Ising model on the star lattice, with J₁, J₂, J₃, J₅, J₆ and h

The infinite star lattice has sites (0,−5), (−5,0), (5,0), (3,1), (1,3), (0,5), repeated with periods (4,4) and (−4,8), with metric R² = x² + xy + y². Each site has a spin σ = ±1, and H = Σ J σᵢσⱼ − Σ h σᵢ, counting each pair once, with couplings labelled by symmetry class.

class | R² | example | pairs per site
1 | 3 | (5,0) to (3,1) | 1
2 | 4 | (3,1) to (1,3) | 1/2
3 | 13 | (5,0) to (1,3) | 2
5 | 27 | (7,0) to (1,3) | 1
6 | 28 | (5,0) to (−1,4) | 1

Bound the ground-state energy per site, E₀, for (J₁, J₂, J₃, J₅, J₆, h) = (3, 2, 1, −1, 1, 8), (−6, −1, 1, 1, −1, 2) and (20, 19, 8, −2, −8, 12).

With spatial averages M = ⟨σ⟩ and C = ⟨σᵢσⱼ⟩, the energy per site is E = J₁C₁ + (1/2)J₂C₂ + 2J₃C₃ + J₅C₅ + J₆C₆ − hM. An inequality that holds in every state of a small cluster can be averaged over all the cluster's symmetry images. That makes it a linear constraint on these moments in any configuration, periodic or not. Below, a, b, c, … are the values on a cluster's sites, in order, and brackets give the classes of their pairs. Each step adds a constraint that the last optimum violates, and minimizes E again. The steps were picked from a wider search, with the final certificate known.

For (3, 2, 1, −1, 1, 8), E = −8M + 3C₁ + C₂ + 2C₃ − C₅ + C₆. Term by term, E ≥ −16 at the moments (M, C₁, C₂, C₃, C₅, C₆) = (1, −1, −1, −1, 1, −1).
On the pair a (5,0), b (3,1) [in class 1], L₁ = ⟨(1−a)(1−b)⟩ = 1 − 2M + C₁ ≥ 0. It was −2 at the last optimum; now linear programming gives E ≥ −10 at (1, 1, −1, −1, 1, −1).
On (5,0), (−1,4) [in class 6], L₂ = ⟨(1−a)(1−b)⟩ = 1 − 2M + C₆ ≥ 0. It was −2; now E ≥ −8 at (1, 1, −1, −1, 1, 1).
On (5,0), (1,3) [in class 3], L₃ = ⟨(1−a)(1−b)⟩ = 1 − 2M + C₃ ≥ 0. It was −2, but (0, −1, −1, −1, 1, −1) still reaches −8.
On the triangle a (4,−1), b (5,0), c (1,3) [ab in class 1; ac, bc in 3], ⟨(a+b+c)²⟩ = 3 + 2C₁ + 4C₃ ≥ 1, as the sum is odd, so L₄ = 1 + C₁ + 2C₃ ≥ 0. It was −2; now E ≥ −20/3 at (1/3, −1/3, −1, −1/3, 1, −1/3).
On (3,1), (1,3) [in class 2], L₅ = ⟨(1−a)(1−b)⟩ = 1 − 2M + C₂ ≥ 0. It was −2/3; now E ≥ −6 at (1/3, −1/3, −1/3, −1/3, 1, −1/3).
On a (4,−1), b (5,0), c (3,1), d (1,3) [ab, ac, bc in 1; cd in 2; ad, bd in 3], ⟨(a+b+c+d−1)²⟩ = 5 − 8M + 6C₁ + 2C₂ + 4C₃ ≥ 1, so L₆ = 2 − 4M + 3C₁ + C₂ + 2C₃ ≥ 0. It was −4/3; now E ≥ −5 at (1/2, 0, 0, 0, 1, 0).
The certificate is E + 5 = (3/4)L₁ + L₂ + (1/2)L₃ + (1/4)L₅ + (3/4)L₆ + (1 − C₅), in which no term is negative. From above, a search of periodic cells suggests σ = −1 only at (−1,−3), (4,−3), (7,0), (−4,3), (1,3), (1,8), with periods (8,8), (−8,16) (24-site cell). Per cell 12 of 24, 6 of 12, 24 of 48, 0 of 24 and 12 of 24 pairs are antiparallel, which matches the optimum, so E₀ = −5.
Relative to the ordering energy (a uniformly random configuration’s energy minus this one’s), 5, the gap went 220%, 100%, 60%, 60%, 33%, 20%, 0, and dropping one constraint reopens it to 20% (L₁), 20% (L₂), 20% (L₃), 6.7% (L₅) or 20% (L₆). For general couplings the multipliers are (2J₁ − 3J₂ − 12J₃ − 6J₆ + 3h)/8 on L₁, J₆ on L₂, (4J₃ + h − 2J₁ − J₂ − 2J₆)/4 on L₃, (3J₂ + h − 2J₁ − 4J₃ − 2J₆)/8 on L₅, (2J₁ + J₂ + 4J₃ + 2J₆ − h)/8 on L₆ and −J₅ on (1 − C₅). Varying J₅ alone, the proof holds for J₅ ≤ 0.

For (−6, −1, 1, 1, −1, 2), E = −2M − 6C₁ − (1/2)C₂ + 2C₃ + C₅ − C₆. With L₁ to L₆, E ≥ −21/2 at (0, 1, 1, −1, −1, 1).
On (5,0), (3,1), (−1,4) [ab in 1; bc in 3; ac in 6], (b+c−a)² ≥ 1 gives L₇ = 1 − C₁ + C₃ − C₆ ≥ 0. It was −2; now E ≥ −17/2 at (1, 1, 1, 1, −1, 1).
On (7,0), (1,3) [in class 5], L₈ = ⟨(1−a)(1−b)⟩ = 1 − 2M + C₅ ≥ 0. It was −2, but (0, 1, 1, −1, −1, −1) still reaches −17/2.
On (5,0), (3,1), (1,3) [ab in 1; bc in 2; ac in 3], (a−b+c)² ≥ 1 gives L₉ = 1 − C₁ − C₂ + C₃ ≥ 0. It was −2; now E ≥ −15/2 at (0, 1, −1, −1, −1, −1).
On (4,−3), (7,0), (1,3) [all pairs in class 5], (a+b+c)² ≥ 1 gives L₁₀ = 1 + 3C₅ ≥ 0. It was −2; now E ≥ −43/6 at (1/3, 1, −1/3, −1/3, −1/3, −1/3).
On a (4,−3), b (7,0), c (3,1), d (1,3) [cd in 2; ac, bc in 3; ab, ad, bd in 5], ⟨(a+b+c+d−1)²⟩ = 5 − 8M + 2C₂ + 4C₃ + 6C₅ ≥ 1, so L₁₁ = 2 − 4M + C₂ + 2C₃ + 3C₅ ≥ 0. It was −4/3; now E ≥ −7 at (1/2, 1, 0, 0, 0, 0).
The certificate is E + 7 = (1/8)L₃ + L₇ + (5/8)L₈ + (5/8)L₉ + (1/8)L₁₁ + (35/8)(1 − C₁). Take σ = −1 only at (0,−5), (1,−4), (−1,−3), (1,3), (−1,4), (0,5), with periods (8,8), (−8,16) (24-site cell). Per cell 0 of 24, 6 of 12, 24 of 48, 12 of 24 and 12 of 24 pairs are antiparallel, which matches the optimum, so E₀ = −7.
Relative to the ordering energy, 7, the gap went 50%, 21%, 21%, 7.1%, 2.4%, 0, and dropping one constraint reopens it to 17% (L₇), 12% (L₈), 12% (L₉) or 2.4% (L₁₁). Dropping just L₃ costs nothing. For general couplings the multipliers are (J₂ + 4J₃ − 6J₅ + 2J₆ + 3h)/8 on L₃, −J₆ on L₇, (2J₅ + 3h − 3J₂ − 12J₃ − 6J₆)/8 on L₈, (4J₃ + 2J₅ + 2J₆ − 3J₂ − h)/8 on L₉, (J₂ + 4J₃ + 2J₅ + 2J₆ − h)/8 on L₁₁ and (3J₂ + 6J₆ + h − 8J₁ − 4J₃ − 2J₅)/8 on (1 − C₁). Varying h alone, the proof holds for 5/3 ≤ h ≤ 3. Above 3 the structure is beaten by σ = +1 everywhere, with moments (1, 1, 1, 1, 1, 1).

For (20, 19, 8, −2, −8, 12), E = −12M + 20C₁ + (19/2)C₂ + 16C₃ − 2C₅ − 8C₆. With L₁ to L₁₁, E ≥ −67/2 at (−1/2, −1, −1, 0, 1, 1).
On (4,−1), (5,0), (3,1) [all pairs in class 1], (a+b+c)² ≥ 1 gives L₁₂ = 1 + 3C₁ ≥ 0. It was −2; now E ≥ −59/2 at (−1/6, −1/3, −1, −1/3, 1, 1).
On the sites of L₉, (a+b+c)² ≥ 1 gives L₁₃ = 1 + C₁ + C₂ + C₃ ≥ 0. It was −2/3; now E ≥ −151/6 at (0, −1/3, −1/3, −1/3, 1, 1).
On a (1,−4), b (4,−1), c (0,5), d (−4,3), e (−5,0) [de in 3; ab in 5; bc, cd, ea in 6], one of a = b, b = c, c = d, d ≠ e, e = a must fail. Their failure rates obey (1 − C₅)/2 + 3(1 − C₆)/2 + (1 + C₃)/2 ≥ 1, or L₁₄ = 3 + C₃ − C₅ − 3C₆ ≥ 0. It was −4/3; now E ≥ −45/2 at (0, −1/3, −1/3, −1/3, −1/3, 1).
On a (4,−1), b (5,0), c (7,0), d (3,1), e (1,3) [ab, ad, bd in 1; bc, de in 2; ac, ae, be, cd in 3; ce in 5], ⟨(a+b+c+d+e)²⟩ = 5 + 6C₁ + 4C₂ + 8C₃ + 2C₅ ≥ 1, so L₁₅ = 2 + 3C₁ + 2C₂ + 4C₃ + C₅ ≥ 0. It was −4/3; now E ≥ −131/6 at (1/9, −1/3, −7/9, 1/9, 1/9, 1).
On a (4,−1), b (5,0), c (7,0), d (3,1), e (8,1), f (1,3), g (8,3), k (0,5), l (0,7), add these lines, whose means follow the arrows:
  −(c + e + f + k) − 2(b + d) → −8M
  4bd + 2(ab + ad) + ce + fk → 10C₁
  2(bc + df) → 4C₂
  2(bf + cd) + ac + af → 6C₃
  −(bg + dl) → −2C₅
  −3(ae + ak) → −6C₆
  bl + dg − (ck + ef) → 0, in a further class 7, with R² = 39
  2ek − 2gl → 0, in a further class 8′, with R² = 48
Over 2⁹ states the least sum is −12, so L₁₆ = 6 − 4M + 5C₁ + 2C₂ + 3C₃ − C₅ − 3C₆ ≥ 0. It was −4/9; now E ≥ −389/18 at (0, −1/3, −1/3, −1/3, 1, 5/9).
On a (5,−5), b (1,−4), c (3,−4), d (4,−3), e (4,−1), f (5,0), g (7,0), k (3,1), l (1,3), m (−3,4), o (−1,4), p (0,5), add:
  −(a + c + o + p) − 2(d + f + l) − 3(e + k) → −16M
  4ek + 3(ef + fk) + 2(ad + cd + lo + lp) + ac + op → 20C₁
  3(de + kl) + 2fg + bc + mo → 10C₂
  2(eg + gk) + ab + ae + bd + ce + df + dk + el + fl + ko + kp + lm + mp → 16C₃
  −2(be + km) → −4C₅
  −(ak + ep) − 4(cf + fo) → −10C₆
  bk + em − (ag + gp) → 0, in class 7
  4co − 4bm → 0, in class 8′
Over 2¹² states the least sum is −24, so L₁₇ = 12 − 8M + 10C₁ + 5C₂ + 8C₃ − 2C₅ − 5C₆ ≥ 0. It was −4/9; now E ≥ −379/18 at (0, −1/3, −5/9, −1/9, 5/9, 7/9).
The certificate is E + 379/18 = (5/9)L₁₂ + (1/12)L₁₃ + (1/12)L₁₄ + (13/12)L₁₅ + (1/2)L₁₆ + (5/4)L₁₇. Take σ = −1 only where 7x + y ≡ 1, 2, 3, 5, 9, 10, 18, 19, 23 mod 24 (36-site cell). Per cell 24 of 36, 14 of 18, 40 of 72, 8 of 36 and 4 of 36 pairs are antiparallel, which matches the optimum, so E₀ = −379/18.
Relative to the ordering energy, 379/18, the gap went 59%, 40%, 20%, 6.9%, 3.7%, 2.6%, 0, and dropping one constraint reopens it to 2.9% (L₁₂), 0.096% (L₁₃), 0.53% (L₁₄), 6.9% (L₁₅), 0.53% (L₁₆) or 2.6% (L₁₇). The simpler choice of σ = −1 only where 4x − y ≡ 1, 5, 7, 11, 16, 19, 23, 28, 32, 37, 41, 44 mod 48 (24-site cell) has moments (0, −1/3, −1/3, −1/3, 1, 1/3), so the certificate's nonzero terms are L₁₄ = 2/3, L₁₆ = 2/3 and L₁₇ = 2/3, and it lies (1/12)·(2/3) + (1/2)·(2/3) + (5/4)·(2/3) = 11/9 above the lower bound.

The searches whose results were kept took 1 s.